Charge transfer with three strictly correlated electrons on 7 sites of a simple cubic lattice

A finite lattice model has three electrons, at most one per site. The sites are A (1,0,0), B (1,2,0), C (1,0,1), D (1,1,1), E (2,1,1), F (0,2,1), G (1,2,1). The Coulomb pair energy 120/r is rounded to w = 120, 85, 69, 60, 54, 49 at squared distances r² = 1, 2, 3, 4, 5, 6. For 0 ≤ x ≤ 0.9 the mean occupations are ρ = A 0.5, B 0.1 + x, C 1 − x, D 0.5, E 0.4, F 0.2, G 0.3. A plan is a mixture of configurations (lists of occupied sites) with these means, and V(x) is the least mean repulsion of any plan.

The pair energies are
   B   C   D   E  F   G
A 60 120  85  69 49  54
B     54  85  69 85 120
C        120  85 54  60
D            120 85 120
E                54  85
F                   120

Lower bounds. For a potential u on the sites, let c be the least of repulsion minus summed u over the 35 configurations. Averaging over a plan gives V(x) ≥ c + Σ u_i ρ_i(x), a line of slope u_B − u_C. Each u below is optimal at the stated x, and a configuration that attains c is in brackets.
1. At x = 0, u = (66, 0, 113, 128, 62, 0, 37) has c = 325 − 307 = 18 (ACD) and Σuρ = 245.9 − 113x, so V ≥ 263.9 − 113x.
2. At x = 0.9, u = (0, 66, 4, 76, 44, 10, 76) has c = 230 − 142 = 88 (ABD) and Σuρ = 91 + 62x, so V ≥ 179 + 62x.
3. Lines 1 and 2 cross at x ≈ 0.49, where u = (15, 11, 44, 66, 11, 0, 37) has c = 230 − 92 = 138 (ABD) and Σuρ = 101.1 − 33x, so V ≥ 239.1 − 33x.
4. Lines 1 and 3 cross at x = 0.31, where u = (59, 11, 88, 110, 55, 0, 37) has c = 230 − 180 = 50 (ABD) and Σuρ = 206.7 − 77x, so V ≥ 256.7 − 77x.
5. Lines 2 and 3 cross at x ≈ 0.63, where u = (0, 41, 22, 81, 37, 22, 63) has c = 230 − 122 = 108 (ABD) and Σuρ = 104.7 + 19x, so V ≥ 212.7 + 19x.
6. Lines 3 and 5 cross at x ≈ 0.51, where u = (0, 37, 22, 84, 37, 25, 62) has c = 230 − 121 = 109 (ABD) and Σuρ = 106.1 + 15x, so V ≥ 215.1 + 15x.
7. Lines 2 and 5 cross at x ≈ 0.78, where u = (0, 48, 22, 88, 44, 22, 70) has c = 230 − 136 = 94 (ABD) and Σuρ = 113.8 + 26x, so V ≥ 207.8 + 26x.

Upper bounds. At both ends, and wherever the highest line changes, a plan attains it:
x = 0: 0.4 ACD + 0.2 CEF + 0.2 CEG + 0.1 ACG + 0.1 BCD costs 0.4·325 + 0.2·193 + 0.2·230 + 0.1·234 + 0.1·259 = 263.9.
Lines 1 and 4, x = 7.2/36 = 0.2: 0.3 ACG + 0.3 BCD + 0.2 ADE + 0.2 CEF costs 0.3·234 + 0.3·259 + 0.2·274 + 0.2·193 = 241.3.
Lines 4 and 3, x = 17.6/44 = 0.4: 0.4 ABD + 0.2 CEF + 0.2 CEG + 0.1 ACG + 0.1 BCD costs 0.4·230 + 0.2·193 + 0.2·230 + 0.1·234 + 0.1·259 = 225.9.
Lines 3 and 6, x = 24/48 = 0.5: 0.5 ABD + 0.3 CEG + 0.1 BCF + 0.1 CEF costs 0.5·230 + 0.3·230 + 0.1·193 + 0.1·193 = 222.6.
Lines 6 and 5, x = 2.4/4 = 0.6: 0.5 ABD + 0.3 CEG + 0.1 BCF + 0.1 BEF costs 0.5·230 + 0.3·230 + 0.1·193 + 0.1·208 = 224.1.
Lines 5 and 7, x = 4.9/7 = 0.7: 0.5 ABD + 0.2 BEF + 0.2 CEG + 0.1 BCG costs 0.5·230 + 0.2·208 + 0.2·230 + 0.1·234 = 226.
Lines 7 and 2, x = 28.8/36 = 0.8: 0.4 ABD + 0.2 BCG + 0.2 BEF + 0.1 AEG + 0.1 BDE costs 0.4·230 + 0.2·234 + 0.2·208 + 0.1·208 + 0.1·274 = 228.6.
x = 0.9: 0.5 ABD + 0.2 BEF + 0.2 BEG + 0.1 BCG costs 0.5·230 + 0.2·208 + 0.2·274 + 0.1·234 = 234.8.
Mixing neighbouring plans attains it in between, so V is exact throughout. Its greatest sag below its end-to-end chord is 25.13, and relative to that the largest gap was 56% with 2 lines, 26% with 3 or 4 and 2.3% with 5 or 6.

At a kink two potentials are optimal, so their difference stops a combination of counts n from fluctuating:
x | slope | in every optimal plan
0.2 | −113 → −77 | 18n(B) + 7n(FG) − 11n(D) − 18n(C) = −11
0.4 | −77 → −33 | n(BFG) = 1
0.5 | −33 → 15 | n(BE) − 7n(D) − 40n(A) − 47n(C) = −46, and also n(AC) = 1
0.6 | 15 → 19 | 4n(B) + n(G) − 3n(DF) = 1, and also n(BG) = 1
0.7 | 19 → 26 | n(ACF) = 1
0.8 | 26 → 62 | 5n(B) + 3n(G) + 2n(AE) − n(C) = 7
For any bias b between −33 and 15, V(x) − bx is least at x = 0.5.